Temple's bound for He₂H₃⁶⁺ as a piece of the body-centred cubic lattice

Nuclei 1–5, of charges 2, 1, 1, 2, 1, are fixed at (0,2,1), (1,1,0), (1,1,2), (2,0,1) and (2,2,3), in units of 2/√3. An electron in ℝ³, at distances r₁, …, r₅ from them, has H = −½Δ − 2/r₁ − 1/r₂ − 1/r₃ − 2/r₄ − 1/r₅ in atomic units. We enclose its ground energy E from a trial function's mean ⟨H⟩ and variance σ².

Bounds are rounded outwards (lower ones down, upper ones up), and gaps come from the printed numbers. Each basis's ⟨H⟩ and Eckart's numerator are rounded up, and ρ and Eckart's denominator down.

The point group Cs makes the sites within {1,4} equivalent. The distances, which the sums use unrounded, are
site | to 1 | to 2 | to 3 | to 4 | to 5 | others' charge/distance, summed | ⟨H⟩ in its 1s orbital
1 | 0 | 2 | 2 | 3.27 | 3.27 | 1.92 | −3.92
2 | 2 | 0 | 2.31 | 2 | 3.83 | 2.69 | −3.07
3 | 2 | 2.31 | 0 | 2 | 2 | 2.93 | −3.28
5 | 3.27 | 3.83 | 2 | 3.27 | 0 | 1.99 | −2.45

The ground state has no node, so the group leaves it unchanged, and all trial functions below are invariant too. If ρ is at most the next level of that symmetry, then ⟨(H−E)(H−ρ)⟩ ≥ 0, so E ≥ ⟨H⟩ − σ²/(ρ − ⟨H⟩) once ⟨H⟩ < ρ. Birman–Schwinger with N Sturmian shells on each of the 5 sites and a bounded tail certifies these floors under the first three such levels:
N | lowest | second | third | time
2 | −6.73 | −4.58 | −4.53 | 20 ms
4 | −4.67 | −3.42 | −3.07 | 20 ms
6 | −4.25 | −3.22 | −2.95 | 60 ms
8 | −4.15 | −3.16 | −2.92 | 0.3 s
11 | −4.103 | −3.125 | −2.904 | 2.3 s
So take ρ = −3.13.

As a first trial function u, add up
e^(−0.3rᵢ²) + 10e^(−2.5rᵢ²) for i = 1,4;
e^(−0.3r₂²) + e^(−2.5r₂²);
e^(−0.3r₃²) + 2e^(−2.5r₃²).
With T = −½Δ and V = T − H, normalized u has ⟨T⟩ = 1.484, ⟨V⟩ = 5.335, ‖Tu‖² = 7.85, 2⟨Tu,Vu⟩ = 26.00 and ⟨V²⟩ = 37.63. So ⟨H⟩ is in [−3.851, −3.850] and σ² = ‖Hu‖² − ⟨H⟩² ≈ 7.85 − 26.00 + 37.63 − 14.83, from unrounded integrals, is at most 4.66, which gives E ≥ −3.851 − 4.66/0.72 ≥ −10.4.

Now give each site Gaussians with exponents 0.06×2.5ʲ, j = 0–31 for s, 1–10 for p, 1–6 for d and 2–4 for f, and keep their combinations of that symmetry; the interval integrals take 6.1 s. Temple uses the Ritz vector, and Lehmann's bound is Temple's maximized over the basis, which grows in j or in angular momentum, whichever gives the smaller σ². The split is the percentage of σ² within 0.08 of a site, from 0.08 to 0.8, and beyond 0.8 (uncertified).
basis | size | ⟨H⟩ | σ² ≤ | split | Temple | Lehmann | its gap/(−E)
s, j≤3 | 16 | −3.821 | 2.60 | 38/52/10 | −7.59 | −5.87 | 50%
sp, j≤3 | 43 | −3.887 | 2.28 | 41/52/7 | −6.90 | −5.14 | 31%
spd, j≤3 | 85 | −3.896 | 2.38 | 42/51/7 | −7.01 | −5.10 | 30%
spd, j≤6 | 166 | −4.066 | 2.52 | 88/12/<1 | −6.76 | −4.59 | 13%
spd, j≤10 | 218 | −4.074 | 0.540 | 100/<1/<1 | −4.65 | −4.22 | 3.6%
spd, j≤15 | 238 | −4.0743 | 0.0574 | 99/<1/1 | −4.136 | −4.110 | 0.88%
spd, j≤20 | 258 | −4.07431 | 0.00643 | 91/3/6 | −4.0812 | −4.0805 | 0.15%
spd, j≤25 | 278 | −4.07431 | 0.00123 | 52/16/32 | −4.0757 | −4.0755 | 0.029%
spdf, j≤25 | 335 | −4.074349 | 0.000677 | 87/5/8 | −4.07507 | −4.07504 | 0.017%
spdf, j≤31 | 359 | −4.074349 | 0.000131 | 32/24/44 | −4.07449 | −4.07447 | 0.0030%
In the last row Temple's bound is 0.000131/0.944 ≈ 0.00014 under ⟨H⟩, and beats the Sturmian floor −4.103.

Raising the top exponent from 572 to 55879 divides σ² by 9.4 and lifts Temple's bound by 0.51, while the unrounded ⟨H⟩ moves by 4×10⁻⁵. A missing cusp costs variance in proportion to (charge × ψ)² at the site. The best ψ has |ψ| = 0.97 at {1,4}, |ψ| = 0.18 at {2}, |ψ| = 0.23 at {3} and |ψ| = 0.020 at {5}, which, counting every site, predicts shares of 99%, <1%, 1% and <1%; within 0.08 of the sites, the row spd, j≤10 has 99%, <1%, 1% and <1%. In the row spd, j≤6, Lehmann's vector cuts Temple's error, measured from −4.074349, 5.2-fold although only 50% of it is the wanted state; 46% is the last row's second Ritz state, at −3.10.

Leaving out some of the 359 functions moves the two unrounded bounds as follows:
left out | ⟨H⟩ rises by | Lehmann falls by
j>10 | 3.6×10⁻⁵ | 0.14
exponents up to 0.15 | 4.3×10⁻⁶ | 1.7×10⁻⁵
p | 0.0023 | 0.016
d | 0.00098 | 0.0047
f | 3.9×10⁻⁵ | 0.00037
those on {1,4} | 0.27 | 0.17
those on {2} | 0.0037 | 0.010
those on {3} | 0.0056 | 0.0042
those on {5} | 4.4×10⁻⁵ | 0.00019

The second level's floor from N = 2, −4.58, is under E itself and can't serve as ρ. With ρ = −3.42 from N = 4, Temple's last gap would be 0.00020 in place of 0.00014. Ignoring symmetry, ρ couldn't exceed the first excited level, about −3.914 (uncertified), which would widen the gap at least 5.8-fold. Lehmann's method with two levels under ρ = −2.91 gives E ≥ −4.07445. Its floor for the second level of this symmetry, with the second Ritz value, puts that level in [−3.10311, −3.10264], which is [0.97123, 0.97181] above E. By Eckart's inequality, at most (⟨H⟩ − E)/(ρ − E) ≤ 0.00011/0.944 ≤ 0.00012 of the last Ritz vector's squared norm lies outside the true state. Altogether −4.07445 ≤ E ≤ −4.074349.